Grand potential of free fermions on the edge-decorated cubic lattice at T = 1/2

The infinite edge-decorated cubic lattice has sites A, B, C and D in each cell (r₁,r₂,r₃). The bonds are A–C, A–C(0,0,−1), B–C, B–C(−1,0,0), C–D, C–D(0,−1,0) and their translates, where a bare letter means cell 0. Spinless fermions hop with the one-particle matrix h, whose elements are −1 on every bond, with site energies 2 measured from the chemical potential. With Boltzmann's constant 1, bound W = 1 − T ln 2 − Ω, where Ω is the grand potential per site.

Bounds are rounded outwards (lower ones down, upper ones up), and the gaps between them come from the printed numbers.

Over h's eigenvalues ε, Ω = ⟨ε⟩/2 − T⟨ln 2cosh(ε/2T)⟩. So W is the mean of g(x) = (1/2) ln cosh(√x) over the spectrum of x = h². As a sum of T ln(1 + x/ν²) over Matsubara frequencies ν, g has derivatives of alternating sign. The absolute entries of h map the site weights (4, 4, 7, 4) to (22, 22, 38, 22), at most 11/2 times as much, so x ≤ 121/4.

Summing the squares in a row of hᵏ gives the diagonal of h²ᵏ.
At A, B and D, h²: 2² + 2×1² = 6; h⁴: 6² + 2×4² + 10×1² = 78; h⁶: 20² + 2×19² + 10×6² + 10×1² = 1492; h⁸: 2×88² + 78² + 10×32² + 10×8² + 4×2² + 42×1² = 32510.
At C, h²: 2² + 6×1² = 10; h⁴: 10² + 6×4² + 6×1² = 202; h⁶: 44² + 6×19² + 6×6² + 30×1² = 4348; h⁸: 202² + 6×88² + 6×36² + 30×8² + 12×2² + 6×1² = 97018.

For k = 0, 1, …, the moments mₖ = ⟨xᵏ⟩ begin 1, 7, 109, 2206, 48637, 1115242, 26269150, 632518180. The means of (121/4 − x)xᵏ begin 93/4, 411/4, 4365/4, 36189/2, 1424109/4, 14933841/2.

A Gauss, Radau or Lobatto rule replaces the spectrum by a few weighted nodes with the same moments up to order K, fixing none, one or both ends of x's range as nodes. The others are the roots of a polynomial that is orthogonal under the weight which vanishes at those ends. The rule integrates a Hermite interpolant of g, whose remainder has one sign, so rules with a node at 0 give lower bounds and the others upper bounds.
K = 1: Lobatto gives (93/121) g(0) + (28/121) g(121/4), so W ≥ 0.556.
   Gauss gives g(7), so W ≤ 0.979.
K = 2: Radau gives (60/109) g(0) + (49/109) g(109/7), so W ≥ 0.731.
   Radau gives 0.9001 g(137/31) + (320/3203) g(121/4) ≈ 0.641 + 0.240, so W ≤ 0.881.
K = 3: Lobatto gives 0.4488 g(0) + 0.492866 g(1455/137) + 0.058365 g(121/4) ≈ 0 + 0.63265 + 0.14028, so W ≥ 0.772.
   Gauss, from the roots of 20x² − 481x + 1187, gives 0.7721 g(2.792) + 0.2279 g(21.26) ≈ 0.3909 + 0.4464, so W ≤ 0.838.
K = 4: Radau, from the roots of 1187x² − 33335x + 144999, gives 0.2830 g(0) + 0.5356 g(5.381) + 0.1814 g(22.70) ≈ 0 + 0.438 + 0.369, so W ≥ 0.807.
   Radau, from the roots of 26336x² − 548571x + 1188237, gives 0.7333 g(2.456) + 0.2415 g(18.37) + 0.02518 g(121/4) ≈ 0.336 + 0.434 + 0.061, so W ≤ 0.831.
K = 5: Lobatto, from the roots of x² − 25.19x + 91.42, gives 0.2273 g(0) + 0.5608 g(4.397) + 0.19834 g(20.793) + 0.01356 g(121/4) ≈ 0 + 0.3978 + 0.3835 + 0.0326, so W ≥ 0.813.
   Gauss, from the roots of 13679x³ − 509655x² + 4689296x − 7448551, gives 0.65353 g(1.9997) + 0.20667 g(11.425) + 0.13980 g(23.833) ≈ 0.254 + 0.278 + 0.293, so W ≤ 0.825.

Gaps are relative to the last row's midpoint, W ≈ 0.818, and some odd K are skipped.
K | W ≥ | W ≤ | gap/W
6 | 0.8163 | 0.8219 | 0.68%
7 | 0.8168 | 0.8191 | 0.28%
8 | 0.8172 | 0.8183 | 0.13%
10 | 0.81760 | 0.81786 | 0.032%
12 | 0.817749 | 0.817806 | 0.0070%
14 | 0.817769 | 0.817786 | 0.0021%
These rules and 14 exact moments took 0.5 s. The high-temperature series begins 7/4 − 109/24 + 1103/45 − 826829/5040 ≈ −142.3, with growing terms. At K = 8, knowing only x ≤ 121/2 gives W ≤ 0.8188, and having no ceiling W ≤ 0.8191, which multiply the gap by 1.5 and 1.7.

The derivatives of ½√x tanh(√x/2T) and of √x alternate too. At K = 14, the first gives the energy −0.07430 ≤ ⟨H − μN⟩ ≤ −0.07415 per site, hence for the entropy s = (⟨H − μN⟩ − Ω)/T, 0.18008 ≤ s ≤ 0.18042. The second gives −0.125 ≤ Ω ≤ −0.111 at T = 0.